The order of the low levels of two electrons on charges 3/2, 1, 1 and 1 (regular tetrahedron, R = 2 bohr)

Two electrons move in the continuum around fixed point charges: X(1), X(2), X(3) and X(4) form a regular tetrahedron of edge R, where R = 2. In atomic units Ĥ = h₁ + h₂ + 1/r₁₂, with h = −∇²/2 − (3/2)/r_X(1) − 1/r_X(2) − 1/r_X(3) − 1/r_X(4). Energies omit the Coulomb energy among the centres, 3·1/2 + 3·(3/2)/2 = 3.75. The point group is C3v, with X(1) at (0, 0, 1.09), X(2) at (1.15, 0, −0.54), X(3) at (−0.58, 1.00, −0.54) and X(4) at (−0.58, −1.00, −0.54). Levels are numbered 1¹A₁, 2¹A₁, … in each sector. How much of their order can be proved?

Bounds are rounded outwards (lower ones down, upper ones up). Gaps come from the printed numbers.

The states of h below −0.49 are counted by the eigenvalues above 1 of its Birman–Schwinger kernel. Expanding that in 1540 Sturmians, with a bound on the rest, shows that eigenvalue number 30 is at most 0.948, so there are only 29: 10×a₁ + 9×e + a₂. Gaussian orbitals |i⟩ approximate those, and 4×a₁ + 3×e more allow for correlation. Bounds on their residuals prove h ≥ Σ eᵢ|i⟩⟨i| − 0.49(1 − P), where P projects on all 39. These are the main ones used below, with their radius about the centre of charge, their mean inverse distance from each kind of centre (which shows where they sit) and their e:

orbital | √⟨r²⟩ | ⟨1/r_X(1)⟩ | ⟨1/r_X(2)⟩ | e
1a₁ | 1.30 | 1.18 | 0.66 | −2.8075
2a₁ | 1.63 | 1.02 | 0.66 | −2.1047
1e | 1.80 | 0.52 | 0.72 | −1.8402
3a₁ | 2.87 | 0.48 | 0.41 | −1.2323
4a₁ | 2.6 | 0.49 | 0.46 | −1.1277
2e | 2.6 | 0.50 | 0.46 | −1.1187
3e | 2.8 | 0.40 | 0.42 | −1.0296
5a₁ | 3.6 | 0.42 | 0.33 | −0.9353

Without repulsion a configuration has its bare energy, the sum of its e. A state with an electron outside P is only known to lie above −2.8075 − 0.49 = −3.2975, a ceiling on every bound from these orbitals. Bazley's projection restores part of the repulsion: by Cauchy–Schwarz, 1/r₁₂ is at least the operator that is (Q r₁₂ Q)⁻¹ on a set Q of configurations and 0 elsewhere, so that replacement lowers every level. Here Q holds all 1521 products, and the true Ĥ in the same space gives upper bounds (41 s). Each gap is relative to the level's distance below the one-electron ion at −2.807.

level | leading configuration (uncertified) | its bare energy | lower | upper | gap
1¹A₁ | (1a₁)² 94% | −2.8075 − 2.8075 = −5.6150 | −4.920 | −4.895 | 1.2%
1³A₁ | 1a₁ 2a₁ 98% | −2.8075 − 2.1047 = −4.9122 | −4.431 | −4.423 | 0.50%
1³E | 1a₁ 1e 98% | −2.8075 − 1.8402 = −4.6477 | −4.181 | −4.173 | 0.59%
2¹A₁ | 1a₁ 2a₁ 89% | −2.8075 − 2.1047 = −4.9122 | −4.176 | −4.130 | 3.5%
1¹E | 1a₁ 1e 93% | −2.8075 − 1.8402 = −4.6477 | −4.072 | −4.052 | 1.6%
3¹A₁ | (2a₁)² 64% | −2.1047 − 2.1047 = −4.2094 | −3.682 | −3.667 | 1.7%
2³A₁ | 1a₁ 3a₁ 95% | −2.8075 − 1.2323 = −4.0398 | −3.672 | −3.667 | 0.58%
4¹A₁ | 1a₁ 3a₁ 86% | −2.8075 − 1.2323 = −4.0398 | −3.626 | −3.610 | 2.0%
3³A₁ | 1a₁ 4a₁ 91% | −2.8075 − 1.1277 = −3.9352 | −3.561 | −3.551 | 1.3%
2¹E | 1a₁ 2e 71% | −2.8075 − 1.1187 = −3.9262 | −3.543 | −3.530 | 1.8%
2³E | 1a₁ 2e 82% | −2.8075 − 1.1187 = −3.9262 | −3.535 | −3.522 | 1.8%
5¹A₁ | 1a₁ 4a₁ 54% | −2.8075 − 1.1277 = −3.9352 | −3.497 | −3.460 | 5.7%
3³E | 2a₁ 1e 64% | −2.1047 − 1.8402 = −3.9449 | −3.495 | −3.486 | 1.3%
3¹E | 1a₁ 3e 76% | −2.8075 − 1.0296 = −3.8371 | −3.494 | −3.484 | 1.5%
4³E | 1a₁ 3e 67% | −2.8075 − 1.0296 = −3.8371 | −3.475 | −3.464 | 1.7%
4³A₁ | 1a₁ 5a₁ 90% | −2.8075 − 0.9353 = −3.7428 | −3.430 | −3.423 | 1.1%

The same calculation puts every other level at −3.415 or above, so exactly 5·1 + 3·2 + 4·3 + 4·6 = 47 states lie lower, counting each level's spin and spatial degeneracy. The proved order is 1¹A₁ < 1³A₁ < {1³E, 2¹A₁} < 1¹E < {3¹A₁, 2³A₁} < 4¹A₁ < 3³A₁ < {2¹E, 2³E} < {5¹A₁, 3³E, 3¹E, 4³E} < 4³A₁, with chains of overlapping enclosures in braces. Within braces, 3³E and 3¹E lie below 4³E.

Separate Temple–Lehmann bounds with correlated Gaussians narrow 1¹A₁ to [−4.8985307, −4.8984631], 1³A₁ to [−4.4243927, −4.4243277], 1³E to [−4.174527, −4.174295] and 2¹A₁ to [−4.13837, −4.13743]. That sharpens the order to 1¹A₁ < 1³A₁ < 1³E < 2¹A₁ < 1¹E < {3¹A₁, 2³A₁} < 4¹A₁ < 3³A₁ < {2¹E, 2³E} < {5¹A₁, 3³E, 3¹E, 4³E} < 4³A₁. Within braces, 3³E and 3¹E lie below 4³E.

Where one configuration makes up at least half of both a triplet and a singlet of the same symmetry, the best of these enclosures test Hund's rule. The means are those of the pure configuration in each spin:

configuration | levels | ⟨r₁₂⟩ | ⟨1/r₁₂⟩ | singlet − triplet | lower level
1a₁ 2a₁ | 1³A₁, 2¹A₁ | 2.24, 1.57 | 0.505, 0.873 | [0.2859577, 0.2869627] | triplet
1a₁ 1e | 1³E, 1¹E | 2.31, 1.91 | 0.492, 0.671 | [0.102295, 0.122527] | triplet
1a₁ 3a₁ | 2³A₁, 4¹A₁ | 2.92, 2.83 | 0.399, 0.492 | [0.041, 0.062] | triplet
1a₁ 4a₁ | 3³A₁, 5¹A₁ | 2.85, 2.81 | 0.415, 0.472 | [0.054, 0.101] | triplet
1a₁ 2e | 2³E, 2¹E | 2.66, 2.60 | 0.440, 0.492 | [−0.021, 0.005] | undecided
1a₁ 3e | 4³E, 3¹E | 2.94, 2.92 | 0.395, 0.423 | [−0.030, −0.009] | singlet